Which operators carry a lower bound: 6 electrons in 5 orbitals of acrylamide with its C2–C3 bond stretched to 2.70 Å

Acrylamide (C₃H₅NO, SMILES C=CC(N)=O, with its heavy atoms numbered from the left), with its C2–C3 bond stretched from 1.49 to 2.70 Å. Bond lengths in Å: C3–O 1.21. We keep 6 electrons in 5 atom-centred combinations of RHF/6-31G orbitals, and freeze the other 32. They are 1 = p(C3), 2 = p(O), 3 = p(N), 4 = sp(C2→C3), 5 = sp(C3→C2).

Let a_p and b_p remove an up and a down electron from orbital p, and E_pq = a_p†a_q + b_p†b_q. Then H = Σ h_pq E_pq + ½ Σ (pq|rs) (E_pq E_rs − δ_qr E_ps) is defined by these rounded integrals, with h_pq = h_qp and (pq|rs) = (qp|rs) = (rs|pq). Any others are set to zero. That can drop small repulsion integrals. With that and the rounding, this H is only a model of the active space. Energies are in millihartree.
h11 = −2188, h22 = −2086, h33 = −2041, h44 = −1468, h55 = −2183, h12 = −147, h13 = −109, h45 = −83
(11|11) = 651, (11|22) = 367, (11|33) = 333, (11|44) = 238, (11|55) = 554, (22|22) = 814, (22|33) = 222, (22|44) = 206, (22|55) = 330, (33|33) = 683, (33|44) = 179, (33|55) = 297, (44|44) = 556, (44|55) = 290, (55|55) = 648
(12|12) = 5, (13|13) = 4, (15|15) = 63, (24|24) = 3, (25|25) = 2, (35|35) = 2, (45|45) = 8
(11|12) = −5, (11|13) = −9, (11|45) = −9, (22|12) = −13, (22|13) = −7, (22|23) = 8, (22|45) = −30, (33|12) = −5, (33|13) = −7, (33|23) = 10, (33|45) = −7, (44|12) = −3, (44|13) = −2, (55|12) = −9, (55|13) = −11
(14|15) = 3, (15|25) = −4, (15|35) = −4, (24|25) = −2

E₀ is the lowest energy of this finite-basis H for 6 electrons with total spin 0. ⟨H⟩ is linear in the moments γ_pq = ⟨E_pq⟩ and Γ(pq|rs) = ⟨E_pq E_rs⟩ − δ_qr γ_ps, the spin-free one- and two-electron reduced density matrices (RDMs). As H is real, we can take the state to be real, with γ_pq = γ_qp and Γ(pq|rs) = Γ(rs|pq) = Γ(qp|sr). Minimizing ⟨H⟩ over all values of the moments that meet a chosen set of necessary conditions is a semidefinite program, and gives a lower bound (the variational 2-RDM method, or bootstrap).

Our operators are the excitations E_pq, the triplet excitations M_pq = √6 b_p†a_q, the singlet pairs S_pq = b_q a_p + b_p a_q, the triplet pairs T_pq = √6 a_q a_p, the hole pairs S† and T†, and c_p = √2 a_p and c†. The square roots only clear fractions. Averaging a state over all directions of its spin leaves γ and Γ unchanged, so we always do so, for trial states too. Then γ and Γ determine the averages of our operators' products. Normal ordering gives
⟨E_pq†E_rs⟩ = δ_pr γ_qs + Γ(qp|rs)
⟨M_pq†M_rs⟩ = 3δ_pr γ_qs − Γ(qp|rs) − 2Γ(qs|rp)
⟨S_pq†S_rs⟩ = Γ(pr|qs) + Γ(ps|qr)
⟨T_pq†T_rs⟩ = Γ(pr|qs) − Γ(ps|qr)
For holes, add 2δ_pq w_rs + 2δ_rs w_pq − δ_ps w_rq − δ_rq w_ps to each Γ(pq|rs), where w = δ − γ.

The N-representability conditions that we impose are:
- Sum rules, two for the number of electrons and one for the total spin: R = Σ γ_pp − 6, R_pq = Σ_r Γ(pq|rr) − 5γ_pq and V_pq = Σ_r Γ(pr|rq) + γ_pq are zero.
- Box bounds: 0 ≤ γ_pp ≤ 2, 0 ≤ Γ(pp|qq) ≤ 4, and any other γ is within ±1 and Γ within ±2.
- ⟨A†A⟩ ≥ 0 for each single operator A above.
- The square O†O has ⟨O†O⟩ ≥ 0 for every real combination O of the operators in a chosen basis, so that their moment matrix ⟨A†B⟩ is positive semidefinite. It has a block for each type of operator, and the constant 1 counts as type E. Complete blocks give the P (S, T), Q (S†, T†) and G (E, M) conditions.

This H is small enough to diagonalize, so we do that first. To make a trial state, we take the main kets of the exact lowest state, and optimize and round their amplitudes. This trial state, which we don't normalize, gives an upper bound. In its kets, pq creates the singlet pair a_p†b_q† + a_q†b_p†, and pp creates a_p†b_p†.
ψ = 100|22 33 45⟩ + 85|12 33 45⟩ + 82|22 33 55⟩ + 54|12 33 55⟩ + 47|13 22 45⟩ + 47|22 33 44⟩ + 42|12 33 44⟩ − 34|11 23 45⟩ + 33|13 22 55⟩ + 28|11 33 45⟩ + 26|13 22 44⟩ − 22|11 23 44⟩ − 20|11 23 55⟩ + 16|11 33 44⟩ + 16|11 33 55⟩ + 11|11 22 45⟩ + 9|15 24 33⟩ + 7|11 22 44⟩ + 7|11 22 55⟩ − 6|11 22 33⟩
Its energy is U ≈ −7825.120, and its correlation energy, counted from the determinant of its most occupied natural orbitals, is 65. The orbitals hold 0.77, 1.46, 1.77, 0.91 and 1.09 electrons. By the gap we mean U minus the lower bound, and by a gain or loss a rise or fall of the lower bound. We also use E₀ to judge our progress and decide when to stop.

We start with all 111 operators in the basis. The bound is then −7828.99, and the gap is 3.87. Adding the T1 and T2 conditions as well, ⟨O†O + OO†⟩ ≥ 0 for every cubic O, would leave 0.494. The question is which of our operators the bound needs, if we let the gap grow to a limit of about 16. Choices are made before rounding, and ties or very near ties are broken arbitrarily. Gains, losses and computed bounds follow from the rounded gaps, so a very small gain or loss shows as zero. Moments, matrix entries, weights and other diagnostics are each rounded from unrounded values, so they can disagree in the last digits, or show as zero when small. Numbers are computed in floating point unless they are called proved. Proved bounds are rounded outwards, and the windows between them come from the printed numbers, as do percentages. By the minimizer we mean the optimal moments, taken near their analytic centre if they aren't unique.

Leaving aside the smallest blocks:
block | operators | gap without it | gap with no other block
E | 26 | 55.3 | 66.1
M | 25 | 8.64 | 97.2
S | 15 | 5.37 | 509
S† | 15 | 9.69 | 285.7
T | 10 | 3.87 | 844
T† | 10 | 4.25 | 726

The dual solution is a certificate: it writes ⟨H⟩ as the bound plus nonnegative terms, such as weighted squares. A term's slack is its value in ψ, so the slacks add up to the gap and show where the bound, or ψ, falls short. In a tight certificate, an operator's square can therefore have a large weight only if the operator nearly annihilates ψ. A certificate's split into squares isn't unique, so squares that we quote in different places can come from different splits.

These are some of the certificate's main squares:
weight | operator | slack
213 | E44 + 0.31 E54 − 0.24 E45 − 1.04 + … | 0.56
91 | E11 + 0.72 E55 + 0.63 E31 − 2.02 + … | 0.23
75 | E22 − 0.79 E21 + 0.62 E31 − 1.03 + … | 0.27
54 | S55† + 0.65 S45† + 0.21 S11† + 0.2 S44† + … | 0.17
42 | E15 + 0.49 E25 + 0.47 E24 + 0.34 E35 + … | 0.91
28 | M21 + 0.5 M55 + 0.47 M11 − 0.46 M23 + … | 0.14
19 | S11 − 0.77 S13 − 0.65 S12 + 0.45 S55 + … | 0.17
9.1 | M55 + 0.91 M12 − 0.7 M11 + 0.63 M45 + … | 0.29
The operator E21 − 1.6 E31 puts an electron into the combination of orbitals φ2 − 1.6φ3 (where φ_p is orbital p), which already holds 1.98 electrons. So its square averages to only 0.067 in ψ, against 0.95 for E21 alone.
The operator S45† + 0.9 S44† puts an electron into the bonding combination of sp(C3→C2) and sp(C2→C3), φ5 + 0.9φ4, which already holds 1.89 electrons. So its square averages to only 0.19 in ψ, against 1.4 for S45† alone.
The operator E15 + 2.4 E35 puts an electron into the bonding combination of p(C3) and p(N), φ1 + 2.4φ3, which already holds 1.99 electrons. So its square averages to only 0.026 in ψ, against 0.64 for E15 alone.

Losses from leaving out sum rules instead: the R_pp → 0.00; the other R_pq → 0.00; the spin rules → 0.03; all but R → 0.78.

We first remove the whole of blocks T, c and c†, which leaves a gap of 3.87. We then try removing each operator in turn, and drop E33, E52, M14, M15, M24, M25, M33, M34, M35, M41, M42, M43, M51, M52, M53, S14, S15, S24, S25, S34, S35, T14†, T15†, T24†, T25†, T34† and T35†, which add little. That leaves a gap of 3.88. From here we remove one operator at a time. Removing an operator is like adding an infinite ε to its diagonal entry in the moment matrix. As ε grows, the bound falls at the rate Z, the operator's diagonal entry in the certificate's Gram matrix. But Z shrinks as other operators take over, at first over the range r = −Z/(dZ/dε). So Zr is a rough guide to the loss. It is usually too low, and far too low if the others can't take over fully. One extra solve gives Z and r for every operator, from the interior-point solver's Hessian on the central path at a barrier weight of gap/200. The first time, we try every removal by solving again. After that we try the four with the least Zr, five at random, and those that lost least when last tried. We take the one that loses least, and the tables show it with a random sample of the others that we tried.

With 64 operators left, the gap is 3.88. We try 64 removals, and show 7.
operator | Z | r | Zr | loss
M22 | 4.7 | 0.0073 | 0.034 | 0.05
M23 | 6.3 | 0.030 | 0.19 | 0.48
M31 | 12 | 0.0079 | 0.095 | 0.24
M55 | 17 | 0.010 | 0.17 | 0.31
S13 | 12 | 0.027 | 0.32 | 0.72
S22† | 100 | 0.026 | 2.6 | 1.67
S33† | 148 | 0.035 | 5.2 | 2.42
We remove M22, which flips the spin in p(O). That makes M11 matter more: its loss rises from 0.10 to 0.41.
The new minimizer has Γ(25|52) = −0.737 (−0.752 in ψ; coefficient 2 in ⟨H⟩, counting every term with this moment). For A = M22, B = M45, C = M12 and D = M55,
⟨A†A⟩ = 3γ22 − 3Γ(22|22) = 1.4976
⟨A†B⟩ = −Γ(22|45) − 2Γ(24|52) = 0.0071, ⟨B†B⟩ = 3γ55 − 2Γ(44|55) − Γ(45|54) = 1.0991
⟨A†C⟩ = −3Γ(12|22) = −1.8910, ⟨B†C⟩ = −Γ(12|54) − 2Γ(14|52) = 0.0517, ⟨C†C⟩ = 3γ22 − 2Γ(11|22) − Γ(12|21) = 2.4255
⟨A†D⟩ = −Γ(22|55) − 2Γ(25|52) = −0.1409, ⟨B†D⟩ = −3Γ(45|55) = −1.5226, ⟨C†D⟩ = −Γ(12|55) − 2Γ(15|52) = 0.0506, ⟨D†D⟩ = 3γ55 − 3Γ(55|55) = 2.1663
So O = A + 0.86B + 0.75C + 0.65D has ⟨O†O⟩ = −0.0036, against 0.015 in ψ.

Next we remove M44, which leaves a gap of 3.95.

With 62 operators left, the gap is 3.95. We try 10 removals, and show 7.
operator | Z | r | Zr | loss
E14 | 2.9 | 0.021 | 0.061 | 0.07
E15 | 39 | 0.028 | 1.1 | 1.22
M54 | 8.8 | 0.014 | 0.12 | 1.78
S44 | 2.1 | 0.013 | 0.027 | 0.13
S12† | 15 | 0.012 | 0.18 | 0.93
S34† | 22 | 0.016 | 0.35 | 1.22
T23† | 10 | 0.0074 | 0.074 | 0.23
We remove E14, which moves an electron from sp(C2→C3) to p(C3).
The new minimizer has Γ(15|51) = −0.462 (−0.447 in ψ; coefficient 63 in ⟨H⟩) and Γ(14|51) = −0.321 (−0.333 in ψ; coefficient 6 in ⟨H⟩). For A = E15, B = E35, C = E25 and D = E14,
⟨A†A⟩ = γ55 + Γ(15|51) = 0.6286
⟨A†B⟩ = Γ(15|53) = −0.2691, ⟨B†B⟩ = γ55 + Γ(35|53) = 0.1190
⟨A†C⟩ = Γ(15|52) = −0.4424, ⟨B†C⟩ = Γ(25|53) = 0.1926, ⟨C†C⟩ = γ55 + Γ(25|52) = 0.345
⟨A†D⟩ = γ45 + Γ(14|51) = 0.5540, ⟨B†D⟩ = Γ(14|53) = −0.2168, ⟨C†D⟩ = Γ(14|52) = −0.3297, ⟨D†D⟩ = γ44 + Γ(14|41) = 0.601
So O = A + 0.7B + 0.5C − 0.4D has ⟨O†O⟩ = −0.0049, against 0.0092 in ψ.

Next we remove these, with the gap after each: E35 → 4.06; E53 → 4.11.

With 59 operators left, the gap is 4.11. We try 14 removals, and show 7.
operator | Z | r | Zr | loss
E41 | 2.9 | 0.041 | 0.12 | 0.22
E43 | 2.2 | 0.12 | 0.26 | 0.56
M31 | 21 | 0.014 | 0.29 | 0.98
S22 | 2.7 | 0.029 | 0.078 | 0.29
S23 | 1.6 | 0.049 | 0.078 | 0.26
S13† | 28 | 0.0045 | 0.13 | 0.86
T23† | 8.8 | 0.0070 | 0.062 | 0.35
We remove E41, which moves an electron from p(C3) to sp(C2→C3).

Next we remove these, with the gap after each: S44 → 4.36; S23 → 4.66; S33 → 4.76.

With 55 operators left, the gap is 4.76. We try 11 removals, and show 6.
operator | Z | r | Zr | loss
E23 | 10 | 0.021 | 0.21 | 0.29
S12† | 14 | 0.013 | 0.18 | 1.60
S23† | 16 | 0.0048 | 0.077 | 0.82
S24† | 4.8 | 0.023 | 0.11 | 0.43
T13† | 23 | 0.0036 | 0.083 | 0.31
T45† | 12 | 0.0054 | 0.065 | 1.13
We remove E23, which moves an electron from p(N) to p(O). That makes E12 matter more: its loss rises from 1.56 to 2.63.

With 54 operators left, the gap is 5.05. We try 16 removals, and show 6.
operator | Z | r | Zr | loss
E11 | 84 | 0.015 | 1.3 | 35.8
E34 | 12 | 0.029 | 0.35 | 1.00
E55 | 50 | 0.0089 | 0.45 | 0.85
M23 | 8.5 | 0.049 | 0.42 | 0.77
S15† | 20 | 0.095 | 1.9 | 2.21
T13† | 17 | 0.0034 | 0.058 | 0.28
We remove T13†, which puts a triplet pair into p(C3) and p(N).
The new minimizer has Γ(14|35) = 0.11 (0.01 in ψ; coefficient 0 in ⟨H⟩). For A = T13† and B = T45†,
⟨A†A⟩ = 6 − 3γ11 − 3γ33 + Γ(11|33) − Γ(13|31) = 0
⟨A†B⟩ = Γ(14|35) − Γ(15|34) = 0.12, ⟨B†B⟩ = 6 − 3γ44 − 3γ55 + Γ(44|55) − Γ(45|54) = 0.00
So O = A − B has ⟨O†O⟩ = −0.24, against 0.008 in ψ.

Next we remove T23†, which leaves a gap of 5.50.

With 52 operators left, the gap is 5.50. We try 15 removals, and show 8.
operator | Z | r | Zr | loss
1 | 536 | 0.00054 | 0.29 | 1.00
E11 | 87 | 0.017 | 1.5 | 35.6
E31 | 51 | 0.015 | 0.77 | 1.43
E43 | 1.0 | 0.22 | 0.22 | 0.41
E51 | 7.7 | 0.046 | 0.35 | 0.69
S13 | 1.1 | 0.13 | 0.14 | 0.49
S22 | 2.2 | 0.19 | 0.42 | 0.84
T45† | 15 | 0.0048 | 0.072 | 0.93
We remove E43, which moves an electron from p(N) to sp(C2→C3).

With 51 operators left, the gap is 5.91. We try 11 removals, and show 7.
operator | Z | r | Zr | loss
E51 | 1.7 | 0.12 | 0.20 | 0.28
M55 | 8.2 | 0.10 | 0.82 | 1.74
S11 | 20 | 0.032 | 0.64 | 4.87
S13 | 1.8 | 0.15 | 0.27 | 0.71
S22† | 104 | 0.081 | 8.4 | 6.13
S24† | 4.5 | 0.038 | 0.17 | 0.77
T45† | 14 | 0.0046 | 0.064 | 0.57
We remove E51, which moves an electron from p(C3) to sp(C3→C2).
The new minimizer has Γ(15|24) = 0.07 (0.01 in ψ; coefficient 0 in ⟨H⟩). For A = E24, B = E15, C = E51 and D = E42,
⟨A†A⟩ = γ44 + Γ(24|42) = 0.194
⟨A†B⟩ = Γ(15|42) = −0.337, ⟨B†B⟩ = γ55 + Γ(15|51) = 0.622
⟨A†C⟩ = Γ(15|24) = 0.069, ⟨B†C⟩ = Γ(15|15) = −0.054, ⟨C†C⟩ = γ11 + Γ(15|51) = 0.299
⟨A†D⟩ = Γ(24|24) = 0.017, ⟨B†D⟩ = Γ(15|24) = 0.069, ⟨C†D⟩ = Γ(15|42) = −0.337, ⟨D†D⟩ = γ22 + Γ(24|42) = 0.74
So O = A + 0.5B − 0.4C − 0.2D has ⟨O†O⟩ = −0.018, against 0.055 in ψ.

With 50 operators left, the gap is 6.19. We try 8 removals.
operator | Z | r | Zr | loss
E11 | 88 | 0.020 | 1.8 | 35.0
M55 | 9.5 | 0.11 | 1.0 | 1.97
S13 | 2.4 | 0.17 | 0.41 | 0.84
S45 | 2.0 | 0.064 | 0.13 | 0.71
S24† | 4.8 | 0.029 | 0.14 | 0.74
S35† | 33 | 0.017 | 0.56 | 2.84
T12† | 21 | 0.0029 | 0.061 | 0.33
T45† | 10 | 0.0052 | 0.052 | 0.33
We remove T12†, which puts a triplet pair into p(C3) and p(O).
The new minimizer has Γ(14|25) = 0.17 (0.01 in ψ; coefficient 0 in ⟨H⟩). For A = T12† and B = T45†,
⟨A†A⟩ = 6 − 3γ11 − 3γ22 + Γ(11|22) − Γ(12|21) = 0
⟨A†B⟩ = Γ(14|25) − Γ(15|24) = 0.19, ⟨B†B⟩ = 6 − 3γ44 − 3γ55 + Γ(44|55) − Γ(45|54) = 0
So O = A − B has ⟨O†O⟩ = −0.38, against 0.006 in ψ.

Next we remove these, with the gap after each: E42 → 6.52; T45† → 6.52.

With 47 operators left, the gap is 6.52. We try 10 removals, and show 6.
operator | Z | r | Zr | loss
1 | 526 | 0.00061 | 0.32 | 1.02
E25 | 11 | 0.066 | 0.73 | 1.71
S13 | 2.5 | 0.17 | 0.43 | 0.92
S45 | 3.0 | 0.080 | 0.24 | 0.46
S11† | 9.1 | 0.025 | 0.23 | 5.67
S12† | 11 | 0.026 | 0.29 | 1.23
We remove S45, which takes a singlet pair from sp(C2→C3) and sp(C3→C2).
The new minimizer has Γ(15|15) = −0.07 (−0.01 in ψ; coefficient 63 in ⟨H⟩) and Γ(14|15) = 0.04 (−0.01 in ψ; coefficient 6 in ⟨H⟩). For A = S55, B = S11, C = S45 and D = S13,
⟨A†A⟩ = 2Γ(55|55) = 0.75
⟨A†B⟩ = 2Γ(15|15) = −0.140, ⟨B†B⟩ = 2Γ(11|11) = 0.43
⟨A†C⟩ = 2Γ(45|55) = 1.021, ⟨B†C⟩ = 2Γ(14|15) = 0.08, ⟨C†C⟩ = Γ(44|55) + Γ(45|54) = 1.43
⟨A†D⟩ = 2Γ(15|35) = 0.04, ⟨B†D⟩ = 2Γ(11|13) = 0.42, ⟨C†D⟩ = Γ(14|35) + Γ(15|34) = 0.02, ⟨D†D⟩ = Γ(11|33) + Γ(13|31) = 0.83
So O = A + 0.7B − 0.7C − 0.3D has ⟨O†O⟩ = −0.16, against 0.11 in ψ.

Next we remove S23†, which leaves a gap of 7.32.

With 45 operators left, the gap is 7.32. We try 15 removals, and show 7.
operator | Z | r | Zr | loss
E21 | 36 | 0.063 | 2.3 | 4.00
E22 | 29 | 0.013 | 0.38 | 7.86
E25 | 10 | 0.086 | 0.86 | 1.91
E55 | 113 | 0.023 | 2.6 | 5.28
S22 | 3.5 | 0.24 | 0.84 | 1.36
S24† | 3.9 | 0.058 | 0.23 | 0.88
S25† | 5.3 | 0.071 | 0.38 | 1.04
We remove S24†, which puts a singlet pair into p(O) and sp(C2→C3).
The new minimizer has Γ(23|45) = −0.35 (−0.29 in ψ; coefficient 0 in ⟨H⟩) and Γ(24|43) = 0.116 (0.142 in ψ; coefficient 0 in ⟨H⟩). For A = S24†, B = S34†, C = S35† and D = S14†,
⟨A†A⟩ = 2 − γ22 − γ44 + Γ(22|44) + Γ(24|42) = 0.192
⟨A†B⟩ = −γ23 + Γ(23|44) + Γ(24|43) = 0.101, ⟨B†B⟩ = 2 − γ33 − γ44 + Γ(33|44) + Γ(34|43) = 0.115
⟨A†C⟩ = Γ(23|45) + Γ(25|43) = −0.175, ⟨B†C⟩ = −γ45 + Γ(33|45) + Γ(34|53) = −0.100, ⟨C†C⟩ = 2 − γ33 − γ55 + Γ(33|55) + Γ(35|53) = 0.13
⟨A†D⟩ = −γ12 + Γ(12|44) + Γ(14|42) = −0.373, ⟨B†D⟩ = −γ13 + Γ(13|44) + Γ(14|43) = −0.295, ⟨C†D⟩ = Γ(13|45) + Γ(15|43) = 0.286, ⟨D†D⟩ = 2 − γ11 − γ44 + Γ(11|44) + Γ(14|41) = 0.78
So O = A + 0.8B + 0.7C + 0.5D has ⟨O†O⟩ = −0.080, against 0.046 in ψ.

With 44 operators left, the gap is 8.20. We try 9 removals, and show 7.
operator | Z | r | Zr | loss
E13 | 1.5 | 0.14 | 0.21 | 1.70
M23 | 2.4 | 0.10 | 0.24 | 0.36
M45 | 12 | 0.15 | 1.8 | 6.89
S55 | 2.1 | 2.0 | 4.2 | 22.6
S11† | 20 | 0.052 | 1.0 | 19.61
S15† | 30 | 0.047 | 1.4 | 1.72
S25† | 5.6 | 0.039 | 0.22 | 0.39
We remove M23, which moves an electron from p(N) to p(O) and flips its spin.
The new minimizer has Γ(11|22) = 0.890 (0.870 in ψ) and Γ(13|22) = 0.854 (0.864 in ψ; coefficient −14 in ⟨H⟩). For A = M21, B = M23, C = M12 and D = M54,
⟨A†A⟩ = 3γ11 − 2Γ(11|22) − Γ(12|21) = 0.3665
⟨A†B⟩ = 3γ13 − Γ(12|23) − 2Γ(13|22) = 0.563, ⟨B†B⟩ = 3γ33 − 2Γ(22|33) − Γ(23|32) = 1.400
⟨A†C⟩ = −3Γ(12|12) = −0.489, ⟨B†C⟩ = −3Γ(12|32) = 0.226, ⟨C†C⟩ = 3γ22 − 2Γ(11|22) − Γ(12|21) = 2.38
⟨A†D⟩ = −Γ(12|54) − 2Γ(14|52) = 0.090, ⟨B†D⟩ = −Γ(23|45) − 2Γ(25|43) = −0.021, ⟨C†D⟩ = −Γ(12|45) − 2Γ(15|42) = −0.09, ⟨D†D⟩ = 3γ44 − 2Γ(44|55) − Γ(45|54) = 0.60
So O = A − 0.4B + 0.24C − 0.13D has ⟨O†O⟩ = −0.011, against 0.017 in ψ.

Next we remove these, with the gap after each: E34 → 9.41; M32 → 10.10.

With 41 operators left, the gap is 10.10. We try 12 removals, and show 9.
operator | Z | r | Zr | loss
E11 | 110 | 0.015 | 1.7 | 42.6
E13 | 2.5 | 0.12 | 0.30 | 2.01
E24 | 17 | 0.13 | 2.2 | 3.34
M31 | 16 | 0.019 | 0.30 | 0.71
M54 | 5.7 | 0.032 | 0.18 | 1.71
M55 | 10 | 0.16 | 1.6 | 6.91
S22 | 4.9 | 0.27 | 1.3 | 2.24
S13† | 16 | 0.012 | 0.19 | 2.01
S25† | 7.6 | 0.064 | 0.49 | 0.45
We remove S25†, which puts a singlet pair into p(O) and sp(C3→C2).
The new minimizer has Γ(24|53) = 0 (0.13 in ψ; coefficient 0 in ⟨H⟩). For A = S34† and B = S25†,
⟨A†A⟩ = 2 − γ33 − γ44 + Γ(33|44) + Γ(34|43) = 0.11
⟨A†B⟩ = Γ(23|54) + Γ(24|53) = −0.32, ⟨B†B⟩ = 2 − γ22 − γ55 + Γ(22|55) + Γ(25|52) = 0.41
So O = A + 0.6B has ⟨O†O⟩ = −0.13, against 0.042 in ψ.

Next we remove M31, which leaves a gap of 11.27.

With 39 operators left, the gap is 11.27. We try 13 removals, and show 6.
operator | Z | r | Zr | loss
E25 | 8.5 | 0.063 | 0.54 | 1.21
E32 | 52 | 0.10 | 5.2 | 72.5
E45 | 20 | 0.47 | 9.4 | 20.5
M21 | 30 | 0.11 | 3.3 | 4.23
S14† | 11 | 0.48 | 5.3 | 7.13
S44† | 5.7 | 0.034 | 0.19 | 6.13
We remove E25, which moves an electron from sp(C3→C2) to p(O). That makes E22 matter more: its loss rises from 9.35 to 39.7.
The new minimizer has Γ(15|51) = −0.54 (−0.45 in ψ; coefficient 63 in ⟨H⟩), Γ(24|52) = −0.708 (−0.65 in ψ; coefficient −4 in ⟨H⟩), Γ(15|52) = −0.470 (−0.439 in ψ; coefficient −8 in ⟨H⟩), γ44 = 0.92, γ45 = 0.866, γ55 = 1.093, Γ(15|42) = −0.304, Γ(24|42) = −0.75 and Γ(25|52) = −0.69. For O = E15 + 0.9 E24 + 0.7 E25,
⟨O†O⟩ = [γ55 + Γ(15|51)] + 0.81[γ44 + Γ(24|42)] + 0.49[γ55 + Γ(25|52)] + 1.8Γ(15|42) + 1.4Γ(15|52) + 1.26[γ45 + Γ(24|52)] = 0.553 + 0.138 + 0.197 − 0.547 − 0.658 + 0.199 = −0.118, against 0.042 in ψ.

With 38 operators left, the gap is 12.48. We try 11 removals, and show 5.
operator | Z | r | Zr | loss
E22 | 96 | 0.040 | 3.8 | 39.7
E31 | 45 | 0.11 | 5.0 | 5.34
M54 | 7.8 | 0.10 | 0.78 | 1.77
S22 | 2.7 | 0.36 | 1.0 | 1.73
S55† | 28 | 0.054 | 1.5 | 18.6
We remove S22, which takes a singlet pair from p(O).

Every removal that we try now would take the gap past our limit, so we stop. A check of all the removals shows that the cheapest, of E13, would raise it to 16.09. We end with these 37 operators, for which the bound is −7839.33 and the gap is 14.21:
Block E: all but E14, E23, E25, E33, E34, E35, E41, E42, E43, E51, E52 and E53
Block M: M11, M12, M13, M21, M45, M54, M55
Block S: S11, S12, S13, S55
Block S†: all but S23†, S24† and S25†

Losses don't add. Two operators that can stand in for each other lose more together than the sum, and two that need each other lose less. We try a random 40 of the 415 pairs that share an orbital or a block. These are the three that lose most relative to the sum, the two that lose least, and three more at random:
A | B | without A | without B | without both
E13 | S14† | 1.88 | 6.32 | 14.95
E21 | M11 | 11.25 | 9.09 | 98.5
E45 | M54 | 23.6 | 2.08 | 51.9
M12 | S12† | 6.24 | 4.64 | 16.7
S11† | S22† | 19.7 | 22.7 | 43.5
S12† | S14† | 4.64 | 6.32 | 7.75
S14† | S33† | 6.32 | 7.37 | 12.09
S15† | S34† | 4.92 | 11.36 | 11.52

The sum-of-squares certificate for the conditions that we chose, rounded to rational numbers and verified in exact arithmetic, proves E₀ ≥ −7839.33. These are some of its main squares:
weight | operator | slack
253 | E44 + 0.28 E54 − 0.24 E45 − 1 + … | 0.8
120 | E22 − 0.6 E21 + 0.28 E31 − 1.1 + … | 1.9
106 | E55 + 0.43 E11 − 0.33 E54 − 1.34 + … | 0.5
59 | E11 + 0.62 E31 + 0.47 E21 − 1.34 + … | 0.7
36 | M11 − 0.63 M12 + 0.59 M21 − 0.3 M13 + … | 1.1
14 | M55 + 0.85 M45 − 0.77 M54 − 0.13 M12 + … | 0.4
The operator E55 − 1.1 E54 takes an electron from the antibonding combination of sp(C3→C2) and sp(C2→C3), φ5 − 1.1φ4, which holds only 0.11 electrons. So its square averages to only 0.36 in ψ, against 1.5 for E55 alone.

With the trial state, we have proved −7839.33 ≤ E₀ ≤ −7825.12, a window of 14.21, or 22% of ψ's correlation energy. Our earlier diagonalization gave E₀ ≈ −7825.58, so the lower bound is off by 13.75 and the upper by 0.46.